Replacing the long-range repulsion in a 12-dot piece of the triangular lattice by a short-range lower bound

The dots, with one orbital each, lie on a triangular grid:

             1
       2   3   4
 5   6   7       8
       9  10  11
            12

The 18 nearest-neighbour bonds are 2–3–4, 5–6–7, 9–10–11–12, 1–3, 1–4, 2–6, 2–7, 3–7, 4–8, 6–9, 7–9, 7–10, 8–11 and 10–12. The Hamiltonian is H = −t Σ hᵢⱼ + U Σ nᵢ↑nᵢ↓ + Σ Vᵢⱼnᵢnⱼ, where hᵢⱼ = Σσ (c†ᵢσ cⱼσ + h.c.) hops along a bond. Here t = 1 and U = 8, so energies are in units of t. The last sum has each pair of dots once. At r spacings apart, Vᵢⱼ is 4/r rounded to 0.01.

E₀ is the lowest energy of this finite extended Hubbard model with three electrons. How much of the repulsion can a short-range model keep, while staying below it as an operator?

Bounds are rounded outwards (lower ones down, upper ones up), and the uniform repulsion W is rounded down. Errors come from the printed numbers.

Up to one-body terms the repulsion is ½Σᵢⱼ Vᵢⱼnᵢnⱼ, with Vᵢᵢ = U. Some of its rows are:
dot 1: 8.00, 2.31, 4.00, 4.00, 1.15, 1.51, 2.00, 2.00, 1.33, 1.51, 1.51, 1.15
dot 2: 2.31, 8.00, 4.00, 2.00, 2.31, 4.00, 4.00, 1.51, 2.31, 2.00, 1.51, 1.33
dot 3: 4.00, 4.00, 8.00, 4.00, 1.51, 2.31, 4.00, 2.31, 2.00, 2.31, 2.00, 1.51
dot 4: 4.00, 2.00, 4.00, 8.00, 1.11, 1.51, 2.31, 4.00, 1.51, 2.00, 2.31, 1.51
dot 5: 1.15, 2.31, 1.51, 1.11, 8.00, 4.00, 2.00, 1.00, 2.31, 1.51, 1.11, 1.15
dot 6: 1.51, 4.00, 2.31, 1.51, 4.00, 8.00, 4.00, 1.33, 4.00, 2.31, 1.51, 1.51

Put xᵢ = nᵢ − ρᵢ, with ρ = (0.38, 0.16, 0.24, 0.31, 0.2, 0.36, 0.19, 0.07, 0.16, 0.24, 0.31, 0.38) rounded from the symmetry-averaged density of H's numerical ground state and adjusted so that Σxᵢ = 0; all eigenvalues below are on such neutral vectors. If V − W is positive semidefinite on them, dropping ½x·(V − W)x can only lower the energy. This is Onsager's argument, and it leaves the repulsion W and a one-body potential. The simpler model's ground state, tried in the full H, also gives an upper bound. A uniform on-site W can be as large as V's least eigenvalue, 2.391, whose charge pattern is (0.03, 0.19, −0.41, 0.26, 0.15, −0.45, 0.42, −0.24, 0.19, −0.41, 0.26, 0.03). With W = 2.39, the dropped term's mean in H's numerical ground state is spread over V's eigenvectors as follows.

eigenvalue v | ⟨x²⟩ along it | ½(v − 2.39)⟨x²⟩
2.391 | 0.2519 | 0.0001
2.877 | 0.2376 | 0.058
3.062 | 0.2196 | 0.074
3.068 | 0.2456 | 0.083
3.719 | 0.3522 | 0.234
3.967 | 0.2378 | 0.188
5.631 | 0.1766 | 0.286
5.845 | 0.1806 | 0.312
7.387 | 0.1613 | 0.403
11.502 | 0.0472 | 0.215
12.245 | 0.0647 | 0.319

A small semidefinite program then chooses, for each of three ranges, a W that is positive semidefinite on neutral vectors and makes that mean nearly least, and V − W ⪰ 0 is checked exactly after rounding. The table has one entry of each symmetry class where some W isn't 0.

dot or pair | V | W on-site | W up to one bond | W up to two bonds
1 | 8.00 | 4.08 | 6.14 | 6.19
2 | 8.00 | 3.44 | 4.24 | 6.49
3 | 8.00 | 2.64 | 5.24 | 5.08
4 | 8.00 | 2.86 | 5.48 | 6.03
5 | 8.00 | 5.75 | 6.14 | 6.91
6 | 8.00 | 0.95 | 5.28 | 6.30
7 | 8.00 | 2.27 | 4.83 | 5.43
8 | 8.00 | −0.08 | 4.15 | 5.96
1–3 | 4.00 | 0 | 1.94 | 1.68
1–4 | 4.00 | 0 | 2.12 | 2.27
2–3 | 4.00 | 0 | 1.25 | 1.98
2–6 | 4.00 | 0 | 1.21 | 2.49
2–7 | 4.00 | 0 | 1.13 | 2.00
3–4 | 4.00 | 0 | 1.71 | 1.72
3–7 | 4.00 | 0 | 1.30 | 1.58
4–8 | 4.00 | 0 | 1.32 | 2.12
5–6 | 4.00 | 0 | 2.04 | 2.64
6–7 | 4.00 | 0 | 1.29 | 1.91
1–2 | 2.31 | 0 | 0 | 0.76
1–8 | 2.00 | 0 | 0 | 0.48
2–4 | 2.00 | 0 | 0 | 0.41
2–5 | 2.31 | 0 | 0 | 1.11
2–9 | 2.31 | 0 | 0 | 0.89
2–10 | 2.00 | 0 | 0 | 0.26
3–6 | 2.31 | 0 | 0 | 0.44
3–8 | 2.31 | 0 | 0 | 0.21
3–10 | 2.31 | 0 | 0 | 0.41
4–7 | 2.31 | 0 | 0 | 0.22
4–11 | 2.31 | 0 | 0 | 0.43
5–7 | 2.00 | 0 | 0 | 0.24

Each interacting model's energy is certified by Cholesky factorization in every spin sector, in about 0.07 s. The best determinant found gives −1.816, which is 0.128 above the last row's upper bound. Errors are measured from that bound, as shares of this correlation energy.

W | largest eigenvalue of V − W | dropped term's mean in H's state | Σ⟨nᵢ↑nᵢ↓⟩ in the simpler model | E₀ ≥ | E₀ ≤ | lower bound's error
none (Hartree) | 12.25 | 4.771 | 0.19 | −8.111 | −0.247 | 4818%
uniform on-site | 9.86 | 2.172 | 0.08 | −4.854 | −1.037 | 2273%
on-site | 10.12 | 1.490 | 0.35 | −4.892 | 1.325 | 2303%
up to one bond | 4.33 | 0.460 | 0.02 | −2.436 | −1.908 | 384%
up to two bonds | 1.82 | 0.150 | 0.02 | −2.100 | −1.939 | 122%
all of V | 0.00 | 0.000 | 0.02 | −1.945 | −1.944 | –

A lower bound loses the dropped mean plus whatever the simpler model gains by relaxing: in the row “on-site”, 1.490 + 1.458 = 2.948. Cutting V off in the fluctuations x, while keeping the one-body potential, isn't safe. Taking U alone or U and the bonds' Vᵢⱼ as W leaves least eigenvalues of −5.61 and −5.87 in V − W, and gives energies of about 1.830 and −1.698, both above E₀.